Bounds on the magnetization curve of the spin-1/2 Heisenberg antiferromagnet on a bond-depleted body-centred cubic lattice, J = (1/3, 1, 1/4)

Spins 1/2 sit on an infinite body-centred cubic lattice with 3/8 of its bonds removed. Its 3D cell has two sites (A1, A2), and A2(−1,−1,1) is A2 shifted by (−1,−1,1) cells. Each cell's five bonds form three symmetry classes:
class 1, J₁ = 1/3: A1–A2 (making dimers)
class 2, J₂ = 1: A1–A2(−1,−1,1) (making dimers)
class 3, J₃ = 1/4: A1–A2(−1,0,0), A1–A2(0,−1,0), A1–A2(0,0,1) (making sheets)
H = Σ J Sᵢ·Sⱼ − h Σ Sᶻᵢ counts each bond once, with ħ = 1. Bound the ground-state energy per site e at every h ≥ 0, and the field h* at which all spins become polarized.

Decimal bounds and ranges are rounded outwards (lower ends down, upper ends up). Gaps come from the rounded bounds.

Let c₁, c₂, c₃ be the mean of ⟨S·S⟩ over each class, and m that of ⟨Sᶻ⟩. Then e = (1/6)c₁ + (1/2)c₂ + (3/8)c₃ − hm. A piece with total spin T has Tᶻ ≤ T, so any rising line under its levels, plotted against T, is an operator inequality in Tᶻ. Averaged over the piece's symmetry copies, it holds for these means in any state. S₁, S₂, … are a piece's spins as listed, and a sum of spins shares its letter with its quantum number.

The bond A1–A2 has levels −3/4, 1/4 at T = 0, 1, so c₁ ≥ max[−3/4, 2m − 3/4].
The bond A1–A2(−1,−1,1) likewise gives c₂ ≥ max[−3/4, 2m − 3/4].
The bond A1–A2(−1,0,0) likewise gives c₃ ≥ max[−3/4, 2m − 3/4].
(a) On the five-arm star {A1, A2, A2(−1,0,0), A2(0,−1,0), A2(0,0,1), A2(−1,−1,1)}, K = S₂+…+S₆ and T = S₁+K give S₁·K = (1/2)T(T+1) − (1/2)K(K+1) − 3/8. Its lowest level for each T is −3/4, −5/4, −7/4, 5/4 at T = 0, 1, 2, 3, and Tᶻ averages to 6m. So
  c₁ + c₂ + 3c₃ ≥ max[−7/4, 18m − 31/4].
(b) On the two-arm star {A1, A2, A2(−1,−1,1)}, K = S₂+S₃ and T = S₁+K give S₁·K = (1/2)T(T+1) − (1/2)K(K+1) − 3/8. Its lowest level for each T is −1, 1/2 at T = 1/2, 3/2, and Tᶻ averages to 3m. So
  c₁ + c₂ ≥ max[−1, (9/2)m − 7/4].

Minimizing e under these, with c₁ ≤ 1/4, c₂ ≤ 1/4, c₃ ≤ 1/4 and |m| ≤ 1/2, gives a broken line:
h | optimal c₁, c₂, c₃ | optimal m | e ≥
0 to 2/3 | −1/4, −3/4, −1/4 | 0 | −49/96
2/3 to 5/6 | −1/2, −1/2, −1/4 | 1/8 | −41/96 − (1/8)h
5/6 to 25/12 | −7/20, −7/20, −7/20 | 1/5 | −35/96 − (1/5)h
above 25/12 | 1/4, 1/4, 1/4 | 1/2 | 25/96 − (1/2)h
As e is concave in h, and its slope is at least −1/2, only the corners need proof, each by a positive combination of the inequalities:
  h = 0: e = (1/3)c₂ + (1/8)(c₁ + c₂ + 3c₃) + (1/24)(c₁ + c₂) ≥ −1/4 − 7/32 − 1/24 = −49/96
  h = 2/3: e = (1/3)(c₂ − 2m) + (1/8)(c₁ + c₂ + 3c₃) + (1/24)(c₁ + c₂) ≥ −1/4 − 7/32 − 1/24 = −49/96
  h = 5/6: e = (1/24)(c₁ − 2m) + (3/8)(c₂ − 2m) + (1/8)(c₁ + c₂ + 3c₃) ≥ −1/32 − 9/32 − 7/32 = −17/32
  h = 25/12: e = (1/6)(c₁ − 2m) + (1/2)(c₂ − 2m) + (3/8)(c₃ − 2m) ≥ −1/8 − 3/8 − 9/32 = −25/32

Trial states give upper bounds. In the cone state the spins have azimuth 0° at A1, 180° at A2 in every cell, and one polar angle θ. So e ≤ −(25/96) sin²θ + (25/96) cos²θ − (1/2)h cos θ, which is least at cos θ = (12/25)h, up to 1.
State 1 has each class-2 bond at its lowest level with T = Tᶻ = 0: c₁ = 0, c₂ = −3/4, c₃ = 0 and m = 0, so e ≤ −3/8.
State 2 has all spins up: c₁ = 1/4, c₂ = 1/4, c₃ = 1/4 and m = 1/2, so e ≤ 25/96 − (1/2)h.

The pieces are added one at a time below. Gaps are relative to 0.375, the size of the trial energy at h = 0. The last column is what the inequalities allow once e is at most the trial energy, before that is rounded.
h | e ≥ from bonds | with (a) | with (b) | e ≤ | gap | m over its saturated value
0 | −0.782 | −0.532 | −0.511 | −0.375 (state 1) | 36% | ≤ 0.38
0.5 | −0.782 | −0.532 | −0.511 | −0.375 (state 1) | 36% | ≤ 0.52
1 | −0.782 | −0.565 | −0.565 | −0.380 (cone) | 49% | ≤ 0.74
1.5 | −0.782 | −0.665 | −0.665 | −0.530 (cone) | 36% | 0.04 to 0.86
2 | −0.782 | −0.765 | −0.765 | −0.740 (cone) | 6.7% | 0.35 to 0.98

Above h = 25/12 the lower bound equals the polarized state's energy, so h* ≤ 25/12 < 2.084. The cone is lower than that state up to h = 25/12. So h* = 25/12 exactly.